Barta's bound for the XXZ model on a 10-site fragment of the triangular lattice

For 10 spins 1/2, H = Σ (SᵢˣSⱼˣ + SᵢʸSⱼʸ + 2 SᵢᶻSⱼᶻ) over 11 bonds: 1–2, 1–3, 2–4, 3–5, 4–6, 5–6, 5–7, 6–8, 7–9, 8–10, 9–10. Bound the lowest energy E with total Sᶻ = 0, and the step from E to the lowest energy with Sᶻ = 1.

Bounds are rounded outwards (lower ones down, upper ones up) unless marked “about”, and the stars' minima are rounded down. Errors and the step's range come from the printed bounds.

Rotating the sublattice {1,4,5,8,9} by π about z (Marshall) makes every exchange element −1/2, so E ≥ min Hψ/ψ for any ψ > 0 on the 252 configurations with 5 spins down. If a counts antiparallel bonds, ψ = 1 has Hψ/ψ = 5.5 − 1.5a. As a is at most 11 and averages 11×2×5×5/(10×9) = 55/9, −11 ≤ E ≤ −3.666.

Take ψ = tᵃ with t = 1.61. Exchanging an antiparallel bond's spins adds −½t^(the change in a) to the diagonal energy. The worst configuration at each a:
a | configurations | down spins of the worst | Hψ/ψ
11 | 2 | {1,4,5,8,9} | −5.5 − ½(6t⁻² + 4t⁻³ + t⁻⁴) ≥ −7.212
9 | 16 | {1,4,5,7,8} | −3.5 − ½(t² + 1 + t⁻¹ + 4t⁻² + 2t⁻³) ≥ −6.618
8 | 24 | {1,4,5,6,9} | −2.5 − ½(t³ + 2 + 2t⁻¹ + 3t⁻²) ≥ −6.787
7 | 72 | {1,4,6,8,9} | −1.5 − ½(t⁴ + 4 + 2t⁻²) ≥ −7.246
6 | 48 | {1,5,6,7,8} | −0.5 − ½(t³ + 2t² + t + 1 + t⁻²) ≥ −6.677
5 | 40 | {2,3,5,7,9} | 0.5 − ½(t⁴ + t² + 2 + t⁻²) ≥ −5.349
4 | 40 | {2,4,5,6,7} | 1.5 − ½(2t³ + 2t²) ≥ −5.266
3 | 10 | {1,2,3,5,7} | 2.5 − ½(t⁴ + 2t²) ≥ −3.452
So E ≥ −7.246. Raising t worsens the row a = 7, and lowering it a = 11. Numerically, those values of a hold 5.8% and 57% of the true state's weight.

For comparison, a star of d bonds with Sᶻ = m has its lowest level at −Δ/4 − ½√((d+1)²/4 + (Δ² − 1)m²) if |m| ≤ (d − 1)/2, where Δ = 2 is the zz coupling. Its polarized states, at Δd/4, lie higher. H is the sum of the stars of 2 and 3 bonds around {1,4,5,8,9}, with the minima −0.5 − ½√(1.5² + 3×0.5²) and −0.5 − ½√(2² + 3×1²), so E ≥ −4×1.367 − 1.823 = −7.291.

The eigenvector certifies −6.66546 ≤ E ≤ −6.66545. Barta's and Rayleigh's bounds, each optimized, with parameters counted after symmetry and errors relative to that upper end:
  tᵃ (1 parameter): −7.220 (8.3%) and −6.521 (2.2%)
  a factor per bond (4 parameters): −6.983 (4.8%) and −6.540 (1.9%)
  + pairs at distance 2 (8 parameters): −6.859 (2.9%) and −6.614 (0.77%)
  + all pairs (12 parameters): −6.789 (1.9%) and −6.644 (0.32%)
Rayleigh's best t is about 2.033, and at its unrounded value Barta's bound is about −12.3.

With 4 spins down, such functions give [−5.705, −5.487]. So by them alone the step lies between −5.705 + 6.644 = 0.939 and −5.487 + 6.789 = 1.302. That sector's eigenvector certifies [−5.50328, −5.50327], and the two eigenvectors narrow the difference to [1.16217, 1.16219].